Choosing operators to bound an observable: 4 electrons in 4 orbitals of methyloxirane with its C2–O bond stretched to 1.60 Å

Methyloxirane (C₃H₆O, SMILES CC1CO1, with its heavy atoms numbered from the left), with its C2–O bond stretched from 1.40 to 1.60 Å. Bond lengths in Å: C2–H8 1.08. We keep 4 electrons in 4 localized RHF/6-31G* orbitals, and freeze the other 28. Filled in the mean field: 1 = σ(C2–H8), 2 = sp(C2) − p(O). Empty: 3 = σ*(C2–O), 4 = σ*(C2–H8).

Let a_p and b_p remove an up and a down electron from orbital p, and E_pq = a_p†a_q + b_p†b_q. Then H = Σ h_pq E_pq + ½ Σ (pq|rs) (E_pq E_rs − δ_qr E_ps) is defined by these rounded integrals, with h_pq = h_qp and (pq|rs) = (qp|rs) = (rs|pq). Any others are set to zero. That can drop small repulsion integrals, apart from their mean field, which we add to h. With that and the rounding, this H is only a model of the active space. Energies are in millihartree.
h11 = −2067, h22 = −1802, h33 = −1423, h44 = −1134, h12 = −79, h13 = −60, h14 = −119, h23 = −71, h24 = −25, h34 = −50
(11|11) = 712, (11|22) = 325, (11|33) = 444, (11|44) = 651, (22|22) = 622, (22|33) = 540, (22|44) = 323, (33|33) = 609, (33|44) = 444, (44|44) = 649
(12|12) = 9, (13|13) = 30, (14|14) = 158, (23|23) = 129, (24|24) = 8, (34|34) = 26
(11|12) = 3, (11|13) = 2, (11|14) = 11, (11|23) = 90, (11|24) = 18, (11|34) = 6, (22|12) = 15, (22|13) = 32, (22|14) = 57, (22|23) = −94, (22|24) = −4, (22|34) = 20, (33|12) = 14, (33|13) = 23, (33|14) = 107, (33|23) = 16, (33|24) = 2, (33|34) = 8, (44|12) = 2, (44|14) = −4, (44|23) = 90, (44|24) = 16
(12|13) = 15, (12|14) = 8, (12|23) = 6, (12|24) = 6, (12|34) = 12, (13|14) = 4, (13|23) = −2, (13|24) = 11, (13|34) = 24, (14|23) = 34, (14|24) = −4, (14|34) = −6, (23|24) = 10, (23|34) = −6, (24|34) = 12

E₀ is the lowest energy of this finite-basis H for 4 electrons with total spin 0. ⟨H⟩ is linear in the moments γ_pq = ⟨E_pq⟩ and Γ(pq|rs) = ⟨E_pq E_rs⟩ − δ_qr γ_ps, the spin-free one- and two-electron reduced density matrices (RDMs). As H is real, we can take the state to be real, with γ_pq = γ_qp and Γ(pq|rs) = Γ(rs|pq) = Γ(qp|sr). Minimizing ⟨H⟩ over all values of the moments that meet a chosen set of necessary conditions is a semidefinite program, and gives a lower bound (the variational 2-RDM method, or bootstrap).

Our operators are the excitations E_pq, the triplet excitations M_pq = √6 b_p†a_q, the singlet pairs S_pq = b_q a_p + b_p a_q, the triplet pairs T_pq = √6 a_q a_p, the hole pairs S† and T†, and c_p = √2 a_p and c†. The square roots only clear fractions. Averaging a state over all directions of its spin leaves γ and Γ unchanged, so we always do so, for trial states too. Then γ and Γ determine the averages of our operators' products. Normal ordering gives
⟨E_pq†E_rs⟩ = δ_pr γ_qs + Γ(qp|rs)
⟨M_pq†M_rs⟩ = 3δ_pr γ_qs − Γ(qp|rs) − 2Γ(qs|rp)
⟨S_pq†S_rs⟩ = Γ(pr|qs) + Γ(ps|qr)
For holes, add 2δ_pq w_rs + 2δ_rs w_pq − δ_ps w_rq − δ_rq w_ps to each Γ(pq|rs), where w = δ − γ.

The N-representability conditions that we impose are:
- Sum rules, two for the number of electrons and one for the total spin: Σ γ_pp = 4, Σ_r Γ(pq|rr) = 3γ_pq and Σ_r Γ(pr|rq) = 0.
- Box bounds: 0 ≤ γ_pp ≤ 2, 0 ≤ Γ(pp|qq) ≤ 4, and any other γ is within ±1 and Γ within ±2.
- ⟨A†A⟩ ≥ 0 for each single operator A above.
- The square O†O has ⟨O†O⟩ ≥ 0 for every real combination O of the operators in a chosen basis, so that their moment matrix ⟨A†B⟩ is positive semidefinite. It has a block for each type of operator, and the constant 1 counts as type E. Complete blocks give the P (S, T), Q (S†, T†) and G (E, M) conditions.

This H is small enough to diagonalize, so we do that first. To make a trial state, we take the main kets of the exact lowest state, and optimize and round their amplitudes. This trial state, which we don't normalize, gives an upper bound. In its kets, pq creates the singlet pair a_p†b_q† + a_q†b_p†, and pp creates a_p†b_p†.
ψ = 100|11 22⟩ − 11|11 33⟩ − 9|22 44⟩ + 2|11 23⟩ − 2|14 23⟩ − |11 34⟩ − |13 24⟩ − |22 33⟩ + |33 44⟩
Its energy is U ≈ −5152.417, and its correlation energy, counted from its first ket, is 30. The orbitals hold 1.98, 1.97, 0.03 and 0.02 electrons. By the gap we mean U minus the lower bound, and by a gain or loss a rise or fall of the lower bound. We also solve with complete blocks beforehand, and use that bound and E₀ to judge our progress and decide when to stop.

We want to bound X = γ22 in the lowest state with this number and spin. It is the number of electrons in orbital 2, and is 1.974 in ψ. That lowest state has ⟨H⟩ ≤ U, so we add that to the conditions, and find the least and the greatest X that they allow. We start from 21 operators, add 10 by a greedy search for the energy's bound, and drop 11 that add little to it. That gives this basis:
Block E: all but E12, E33 and E42
Block M: M14, M41
Block S†: S11†, S14†, S22†, S44†

We first find the interval that complete blocks allow, so that we can stop if ours gets nearly as narrow. At each step we look for single operators or groups of up to three that would rule out the solution at either end, and shortlist them by cheap estimates that use ψ. We try each candidate by solving for both ends again, and keep the one that narrows the interval most per operator. Those that we show or work through are picked afterwards: the winner, the best for each end and for the energy, and a sample that favours the better ones. We give each with the lowest eigenvalue that its block would have at each end's solution, and with what it would gain for the energy's own lower bound. The ends are rounded outwards, and their rises and falls follow from the rounded ends. Choices are made before rounding, and ties or very near ties are broken arbitrarily. Gains, losses and computed bounds follow from the rounded gaps, so a very small gain or loss shows as zero. Moments, matrix entries, weights and other diagnostics are each rounded from unrounded values, so they can disagree in the last digits, or show as zero when small. Numbers are computed in floating point unless they are called proved. Proved bounds are also rounded outwards, and the proof rounds U up. By the minimizer we mean the optimal moments, taken near their analytic centre if they aren't unique.

Step 1. Now 1.782 ≤ X ≤ 1.998, and the gap is 28.09. We try 21 candidates, and show 8.
The solution with the least X has Γ(12|32) = −0.20 (0.00 in ψ; coefficient 12 in ⟨H⟩) and γ22 = 1.78 (1.97 in ψ). For A = M12 and B = M23,
⟨A†A⟩ = 3γ22 − 2Γ(11|22) − Γ(12|21) = 0.00
⟨A†B⟩ = −3Γ(12|32) = 0.60, ⟨B†B⟩ = 3γ33 − 2Γ(22|33) − Γ(23|32) = 0.02
So O = A − B has ⟨O†O⟩ = −1.2, against 0.12 in ψ.
add | eigenvalue at the least X | at the greatest | rise of the least X | fall of the greatest | gain for the energy
E12 | −0.27 | −0.0036 | 0.047 | 0.000 | 4.09
M12 | −0.037 | −0.000021 | 0.001 | 0.000 | 0.00
M12, M23 | −0.61 | −0.022 | 0.015 | 0.000 | 2.96
M12, M23, M32 | −1.4 | −0.036 | 0.066 | 0.002 | 13.70
M13 | −0.0050 | −0.0028 | 0.001 | 0.000 | 0.02
S12† | −0.35 | −0.0044 | 0.026 | 0.000 | 2.14
S23† | −0.051 | −0.00010 | 0.007 | 0.000 | 0.96
S33† | −0.76 | −0.017 | 0.071 | 0.002 | 15.53
We keep S33†, which puts a singlet pair into σ*(C2–O).

Step 2. Now 1.8531 ≤ X ≤ 1.9952, and the gap is 12.56. We try 24 candidates, and show 6.
The solution with the least X has Γ(12|32) = −0.19 (0.00 in ψ; coefficient 12 in ⟨H⟩), γ22 = 1.85 (1.97 in ψ), γ33 = 0.15, Γ(12|21) = −1.85 and Γ(23|32) = 0.03. For O = E12 + 0.6 E23,
⟨O†O⟩ = [γ22 + Γ(12|21)] + 0.36[γ33 + Γ(23|32)] + 1.2Γ(12|32) = 0.000 + 0.065 − 0.228 = −0.163, against 0.028 in ψ.
add | at the least | at the greatest | rise | fall | energy
E12 | −0.23 | −0.015 | 0.0438 | 0.0003 | 3.48
M23, M32 | −0.16 | −0.037 | 0.0096 | 0.0017 | 2.51
M24 | −0.039 | −0.0017 | 0.0023 | 0.0000 | 0.13
S12† | −0.28 | −0.0050 | 0.0238 | 0.0001 | 1.02
S23† | −0.12 | −0.0017 | 0.0328 | 0.0002 | 2.17
T13, T23 | −0.088 | 0.0005 | 0.0235 | 0.0000 | 1.15
We keep E12, which moves an electron from sp(C2) − p(O) to σ(C2–H8).

Step 3. Now 1.8969 ≤ X ≤ 1.9949, and the gap is 9.08. We try 24 candidates, and show 8.
The solution with the least X has Γ(22|23) = 0.11 (0.04 in ψ; coefficient −188 in ⟨H⟩) and γ33 = 0.10 (0.03 in ψ). For A = S23†, B = S11† and C = S22†,
⟨A†A⟩ = 2 − γ22 − γ33 + Γ(22|33) + Γ(23|32) = 0.04
⟨A†B⟩ = 2Γ(12|13) = −0.06, ⟨B†B⟩ = 4 − 4γ11 + 2Γ(11|11) = 0.05
⟨A†C⟩ = −2γ23 + 2Γ(22|23) = 0.13, ⟨B†C⟩ = 2Γ(12|12) = 0.03, ⟨C†C⟩ = 4 − 4γ22 + 2Γ(22|22) = 0.16
So O = A + 0.6B − 0.6C has ⟨O†O⟩ = −0.13, against 0.020 in ψ.
add | at the least | at the greatest | rise | fall | energy
M11 | −0.00033 | −0.00028 | 0.0000 | 0.0000 | 0.01
M22, M23, M32 | −0.21 | −0.039 | 0.0309 | 0.0026 | 4.30
M23, M32 | −0.17 | −0.039 | 0.0146 | 0.0022 | 3.04
M23, M32, M33 | −0.22 | −0.039 | 0.0337 | 0.0025 | 4.40
M31 | −0.00053 | −0.00044 | 0.0001 | 0.0000 | 0.03
M42 | −0.0059 | −0.00095 | 0.0008 | 0.0000 | 0.12
S23† | −0.10 | −0.0019 | 0.0214 | 0.0002 | 1.66
S34† | −0.027 | −0.0044 | 0.0031 | 0.0003 | 0.82
We keep S23†, which puts a singlet pair into sp(C2) − p(O) and σ*(C2–O).

Step 4. Now 1.9183 ≤ X ≤ 1.9947, and the gap is 7.42. We try 23 candidates, and show 9.
The solution with the least X has Γ(23|23) = −0.37 (−0.22 in ψ; coefficient 129 in ⟨H⟩) and Γ(13|24) = −0.15 (0.00 in ψ; coefficient 22 in ⟨H⟩). For A = M23, B = M14 and C = M32,
⟨A†A⟩ = 3γ33 − 2Γ(22|33) − Γ(23|32) = 0.23
⟨A†B⟩ = −2Γ(12|34) − Γ(14|32) = −0.029, ⟨B†B⟩ = 3γ44 − 2Γ(11|44) − Γ(14|41) = 0.06
⟨A†C⟩ = −3Γ(23|23) = 1.11, ⟨B†C⟩ = −2Γ(13|24) − Γ(14|23) = 0.40, ⟨C†C⟩ = 3γ22 − 2Γ(22|33) − Γ(23|32) = 5.74
So O = A + 0.9B − 0.3C has ⟨O†O⟩ = −0.14, against 0.24 in ψ.
add | at the least | at the greatest | rise | fall | energy
M11 | −0.00025 | −0.00030 | 0.0001 | 0.0000 | 0.01
M13 | −0.00020 | −0.00073 | 0.0000 | 0.0000 | 0.01
M22 | −0.018 | −0.0012 | 0.0023 | 0.0000 | 0.30
M23 | −0.021 | −0.021 | 0.0036 | 0.0011 | 1.10
M23, M32 | −0.16 | −0.040 | 0.0128 | 0.0025 | 2.81
M33 | −0.032 | −0.00016 | 0.0033 | 0.0000 | 0.22
M34 | −0.0079 | −0.000028 | 0.0002 | 0.0000 | 0.12
M42 | −0.0073 | −0.0011 | 0.0009 | 0.0000 | 0.14
S14, S22, S33 | 0.0039 | −0.013 | 0.0000 | 0.0002 | 0.01
We keep M23 and M32.

Step 5. Now 1.9311 ≤ X ≤ 1.9922, and the gap is 4.61. We try 21 candidates, and show 5.
The solution with the least X has Γ(11|13) = −0.028 (0.000 in ψ; coefficient 4 in ⟨H⟩) and γ33 = 0.07 (0.03 in ψ). For A = S11†, B = S13† and C = S44†,
⟨A†A⟩ = 4 − 4γ11 + 2Γ(11|11) = 0.042
⟨A†B⟩ = −2γ13 + 2Γ(11|13) = −0.025, ⟨B†B⟩ = 2 − γ11 − γ33 + Γ(11|33) + Γ(13|31) = 0.015
⟨A†C⟩ = 2Γ(14|14) = −0.38, ⟨B†C⟩ = 2Γ(14|34) = 0.01, ⟨C†C⟩ = 4 − 4γ44 + 2Γ(44|44) = 3.95
So O = A + 0.8B + 0.1C has ⟨O†O⟩ = −0.023, against 0.011 in ψ.
add | at the least | at the greatest | rise | fall | energy
E42 | −0.012 | −0.0047 | 0.0065 | 0.0019 | 1.25
M13 | −0.0031 | −0.010 | 0.0001 | 0.0000 | 0.01
M31 | −0.00016 | −0.0014 | 0.0000 | 0.0000 | 0.01
S13† | −0.017 | −0.0051 | 0.0006 | 0.0001 | 0.16
S34† | −0.036 | −0.017 | 0.0052 | 0.0015 | 1.03
We keep E42, which moves an electron from sp(C2) − p(O) to σ*(C2–H8).

Step 6. Now 1.9376 ≤ X ≤ 1.9903, and the gap is 3.36. We try 23 candidates, and show 8.
The solution with the least X has Γ(23|23) = −0.33 (−0.22 in ψ; coefficient 129 in ⟨H⟩) and Γ(11|33) = 0.12 (0.05 in ψ). For A = M23, B = M13 and C = M32,
⟨A†A⟩ = 3γ33 − 2Γ(22|33) − Γ(23|32) = 0.171
⟨A†B⟩ = −2Γ(12|33) − Γ(13|32) = −0.030, ⟨B†B⟩ = 3γ33 − 2Γ(11|33) − Γ(13|31) = 0.011
⟨A†C⟩ = −3Γ(23|23) = 0.991, ⟨B†C⟩ = −3Γ(13|23) = −0.05, ⟨C†C⟩ = 3γ22 − 2Γ(22|33) − Γ(23|32) = 5.80
So O = A + 0.8B − 0.16C has ⟨O†O⟩ = −0.026, against 0.020 in ψ.
add | at the least | at the greatest | rise | fall | energy
M13 | −0.018 | −0.0059 | 0.0000 | 0.0000 | 0.01
M24 | −0.051 | −0.0071 | 0.0006 | 0.0000 | 0.07
M42 | −0.0095 | −0.0036 | 0.0010 | 0.0004 | 0.22
S12† | −0.025 | −0.0065 | 0.0001 | 0.0001 | 0.04
S24† | −0.0065 | −0.00093 | 0.0002 | 0.0000 | 0.02
S34† | −0.010 | −0.0031 | 0.0017 | 0.0004 | 0.26
T13, T23 | −0.0024 | 0.0010 | 0.0002 | 0.0000 | 0.01
T14†, T24† | −0.0024 | 0.0010 | 0.0002 | 0.0000 | 0.01
We keep S34†, which puts a singlet pair into σ*(C2–O) and σ*(C2–H8).

Step 7. Now 1.9393 ≤ X ≤ 1.9899, and the gap is 3.10. We try 23 candidates, and show 10.
The solution with the least X has γ22 = 1.939 (1.974 in ψ) and Γ(12|24) = 0.015 (0.001 in ψ; coefficient 12 in ⟨H⟩). For A = M14, B = M22 and C = M41,
⟨A†A⟩ = 3γ44 − 2Γ(11|44) − Γ(14|41) = 0.052
⟨A†B⟩ = −2Γ(12|24) − Γ(14|22) = −0.016, ⟨B†B⟩ = 3γ22 − 3Γ(22|22) = 0.008
⟨A†C⟩ = −3Γ(14|14) = 0.548, ⟨B†C⟩ = −2Γ(12|24) − Γ(14|22) = −0.02, ⟨C†C⟩ = 3γ11 − 2Γ(11|44) − Γ(14|41) = 5.94
So O = A + 0.8B − 0.1C has ⟨O†O⟩ = −0.015, against 0.0033 in ψ.
add | at the least | at the greatest | rise | fall | energy
M11 | −0.00092 | −0.00024 | 0.0001 | 0.0000 | 0.01
M21 | −0.0010 | −0.00037 | 0.0002 | 0.0000 | 0.03
M22 | −0.011 | −0.0023 | 0.0007 | 0.0002 | 0.13
M22, M24 | −0.035 | −0.0060 | 0.0015 | 0.0002 | 0.18
M34 | −0.0020 | −0.000085 | 0.0001 | 0.0000 | 0.02
M42 | −0.0031 | −0.0022 | 0.0003 | 0.0002 | 0.08
S23, S34 | −0.010 | 0.0010 | 0.0003 | 0.0000 | 0.01
S12† | −0.027 | −0.0069 | 0.0003 | 0.0000 | 0.05
S13† | −0.0049 | −0.00052 | 0.0000 | 0.0000 | 0.01
S24† | −0.0090 | −0.0011 | 0.0007 | 0.0000 | 0.04
We keep M22, which flips the spin in sp(C2) − p(O).

Step 8. Now 1.9400 ≤ X ≤ 1.9897, and the gap is 2.970. We try 22 candidates, and show 7.
The solution with the least X has Γ(33|33) = 0.058 (0.024 in ψ) and γ22 = 1.940 (1.974 in ψ). For A = M33 and B = M22,
⟨A†A⟩ = 3γ33 − 3Γ(33|33) = 0.0062
⟨A†B⟩ = −Γ(22|33) − 2Γ(23|32) = −0.0115, ⟨B†B⟩ = 3γ22 − 3Γ(22|22) = 0.011
So O = A + 0.8B has ⟨O†O⟩ = −0.0052, against 0.0027 in ψ.
add | at the least | at the greatest | rise | fall | energy
M11 | −0.0063 | −0.0027 | 0.0004 | 0.0000 | 0.041
M12 | −0.0067 | −0.0029 | 0.0003 | 0.0000 | 0.026
M21 | −0.0041 | −0.0030 | 0.0002 | 0.0000 | 0.009
M33 | −0.0050 | −0.00049 | 0.0012 | 0.0000 | 0.077
S11, S33, S44 | −0.0087 | −0.012 | 0.0004 | 0.0004 | 0.156
S13† | −0.0049 | −0.0011 | 0.0001 | 0.0000 | 0.005
T13, T14, T24 | −0.0028 | −0.0034 | 0.0007 | 0.0000 | 0.056
We keep M33, which flips the spin in σ*(C2–O).

Step 9. Now 1.9412 ≤ X ≤ 1.9897, and the gap is 2.893. We try 21 candidates, and show 8.
The solution with the least X has Γ(23|23) = −0.32 (−0.22 in ψ; coefficient 129 in ⟨H⟩) and Γ(22|22) = 1.938 (1.972 in ψ). For A = S22†, B = S24† and C = S33†,
⟨A†A⟩ = 4 − 4γ22 + 2Γ(22|22) = 0.1104
⟨A†B⟩ = −2γ24 + 2Γ(22|24) = 0.0225, ⟨B†B⟩ = 2 − γ22 − γ44 + Γ(22|44) + Γ(24|42) = 0.059
⟨A†C⟩ = 2Γ(23|23) = −0.645, ⟨B†C⟩ = 2Γ(23|43) = 0.002, ⟨C†C⟩ = 4 − 4γ33 + 2Γ(33|33) = 3.87
So O = A − 0.4B + 0.17C has ⟨O†O⟩ = −0.0059, against 0.018 in ψ.
add | at the least | at the greatest | rise | fall | energy
M11 | −0.0063 | −0.0025 | 0.0011 | 0.0002 | 0.140
M11, M12, M21 | −0.018 | −0.017 | 0.0014 | 0.0003 | 0.185
M12 | −0.0041 | −0.0039 | 0.0003 | 0.0001 | 0.028
M13 | −0.015 | −0.011 | 0.0003 | 0.0001 | 0.028
M31 | −0.00013 | −0.00011 | 0.0001 | 0.0000 | 0.008
S11, S33, S44 | −0.016 | −0.013 | 0.0021 | 0.0010 | 0.373
S12† | −0.022 | −0.011 | 0.0007 | 0.0001 | 0.089
S24† | −0.0076 | −0.0042 | 0.0005 | 0.0001 | 0.042
We keep M11, which flips the spin in σ(C2–H8).

Step 10. Now 1.9423 ≤ X ≤ 1.9895, and the gap is 2.753. We try 19 candidates, and show 9.
The solution with the least X has Γ(23|23) = −0.32 (−0.22 in ψ; coefficient 129 in ⟨H⟩) and Γ(22|22) = 1.939 (1.972 in ψ). For A = S12†, B = S22† and C = S33†,
⟨A†A⟩ = 2 − γ11 − γ22 + Γ(11|22) + Γ(12|21) = 0.005
⟨A†B⟩ = −2γ12 + 2Γ(12|22) = 0.015, ⟨B†B⟩ = 4 − 4γ22 + 2Γ(22|22) = 0.109
⟨A†C⟩ = 2Γ(13|23) = 0.034, ⟨B†C⟩ = 2Γ(23|23) = −0.639, ⟨C†C⟩ = 4 − 4γ33 + 2Γ(33|33) = 3.88
So O = A − B − 0.2C has ⟨O†O⟩ = −0.030, against 0.032 in ψ.
add | at the least | at the greatest | rise | fall | energy
M12, M21 | −0.023 | −0.026 | 0.0003 | 0.0001 | 0.045
M13 | −0.021 | −0.013 | 0.0003 | 0.0001 | 0.038
M24 | −0.017 | −0.011 | 0.0002 | 0.0000 | 0.021
M31 | −0.00073 | −0.00016 | 0.0002 | 0.0000 | 0.016
M42 | −0.00053 | −0.0015 | 0.0000 | 0.0001 | 0.014
M43 | −0.0033 | −0.0073 | 0.0001 | 0.0000 | 0.023
S22, S33, S44 | −0.017 | −0.0029 | 0.0009 | 0.0000 | 0.083
S12† | −0.021 | −0.015 | 0.0007 | 0.0002 | 0.114
S24† | −0.0042 | −0.0041 | 0.0003 | 0.0000 | 0.022
We keep S12†, which puts a singlet pair into σ(C2–H8) and sp(C2) − p(O).

Step 11. Now 1.9430 ≤ X ≤ 1.9893, and the gap is 2.639. We try 16 candidates, and show 6.
The solution with the least X has γ22 = 1.943 (1.974 in ψ) and Γ(22|24) = 0.013 (0.000 in ψ; coefficient −8 in ⟨H⟩). For A = M22 and B = M24,
⟨A†A⟩ = 3γ22 − 3Γ(22|22) = 0.010
⟨A†B⟩ = 3γ24 − 3Γ(22|24) = −0.019, ⟨B†B⟩ = 3γ44 − 2Γ(22|44) − Γ(24|42) = 0.014
So O = A + 0.9B has ⟨O†O⟩ = −0.013, against 0.0066 in ψ.
add | at the least | at the greatest | rise | fall | energy
M13 | −0.0032 | −0.0011 | 0.0002 | 0.0000 | 0.006
M24 | −0.012 | −0.0027 | 0.0007 | 0.0001 | 0.049
S11, S33, S44 | −0.0076 | −0.011 | 0.0009 | 0.0008 | 0.210
S11, S44 | 0.0004 | −0.0024 | 0.0000 | 0.0001 | 0.006
S13† | −0.00058 | −0.00017 | 0.0001 | 0.0000 | 0.001
T14†, T23† | −0.0036 | −0.0021 | 0.0003 | 0.0002 | 0.080
We keep M24, which moves an electron from σ*(C2–H8) to sp(C2) − p(O) and flips its spin.

Step 12. Now 1.9437 ≤ X ≤ 1.9892, and the gap is 2.590. We try 16 candidates, and show 8.
The solution with the least X has Γ(13|31) = −0.053 (−0.026 in ψ; coefficient 30 in ⟨H⟩) and Γ(33|33) = 0.053 (0.024 in ψ). For A = M11, B = M33, C = M13 and D = M32,
⟨A†A⟩ = 3γ11 − 3Γ(11|11) = 0.00172
⟨A†B⟩ = −Γ(11|33) − 2Γ(13|31) = 0.00235, ⟨B†B⟩ = 3γ33 − 3Γ(33|33) = 0.0124
⟨A†C⟩ = 3γ13 − 3Γ(11|13) = 0.0037, ⟨B†C⟩ = −3Γ(13|33) = −0.0035, ⟨C†C⟩ = 3γ33 − 2Γ(11|33) − Γ(13|31) = 0.016
⟨A†D⟩ = −Γ(11|23) − 2Γ(12|31) = 0.001, ⟨B†D⟩ = 3γ23 − 3Γ(23|33) = 0.224, ⟨C†D⟩ = −3Γ(13|23) = −0.039, ⟨D†D⟩ = 3γ22 − 2Γ(22|33) − Γ(23|32) = 5.82
So O = A − 0.6B − 0.3C + 0.02D has ⟨O†O⟩ = −0.0012, against 0.0043 in ψ.
add | at the least | at the greatest | rise | fall | energy
M13 | −0.0016 | −0.0014 | 0.0001 | 0.0000 | 0.004
M31 | −0.00069 | −0.00053 | 0.0001 | 0.0000 | 0.007
M34 | −0.00020 | −0.000064 | 0.0001 | 0.0000 | 0.004
M43 | −0.00049 | −0.00012 | 0.0001 | 0.0000 | 0.009
S11, S22, S33 | −0.0011 | −0.0034 | 0.0001 | 0.0003 | 0.051
S11, S33, S44 | −0.0086 | −0.011 | 0.0008 | 0.0007 | 0.202
S13† | −0.00024 | −0.00018 | 0.0001 | 0.0000 | 0.002
T14†, T23†, T24† | −0.0053 | −0.0027 | 0.0009 | 0.0004 | 0.181
We keep S11, S33 and S44.

We have added 15 operators. We stop here to keep the program small. A greedy search for the energy's bound, in which we allow larger groups, would have added E12, E42, M13, M22, M23, M32, M33, M44, S11, S22, S33, S44, S23†, S33† and S34† instead.
basis | least X | greatest X | energy's gap
chosen for X | 1.944 | 1.989 | 2.388
chosen for the energy | 1.946 | 1.988 | 2.116
complete | 1.950 | 1.987 | 1.600

For a proof, we bound H + fX from below with our basis, where 1/|f| is about the multiplier of the energy condition at each end. The certificates, rounded to rational numbers and verified in exact arithmetic, prove that in every state with this number and spin:
⟨H⟩ + 160X ≥ −4841.30, so ⟨H⟩ ≤ −5152.41 gives X ≥ 1.944.
⟨H⟩ − 350X ≥ −5848.39, so ⟨H⟩ ≤ −5152.41 gives X ≤ 1.989.
So we have proved 1.944 ≤ X ≤ 1.989 in the lowest state of this H with this number and spin. The exact state from our earlier diagonalization has X ≈ 1.973.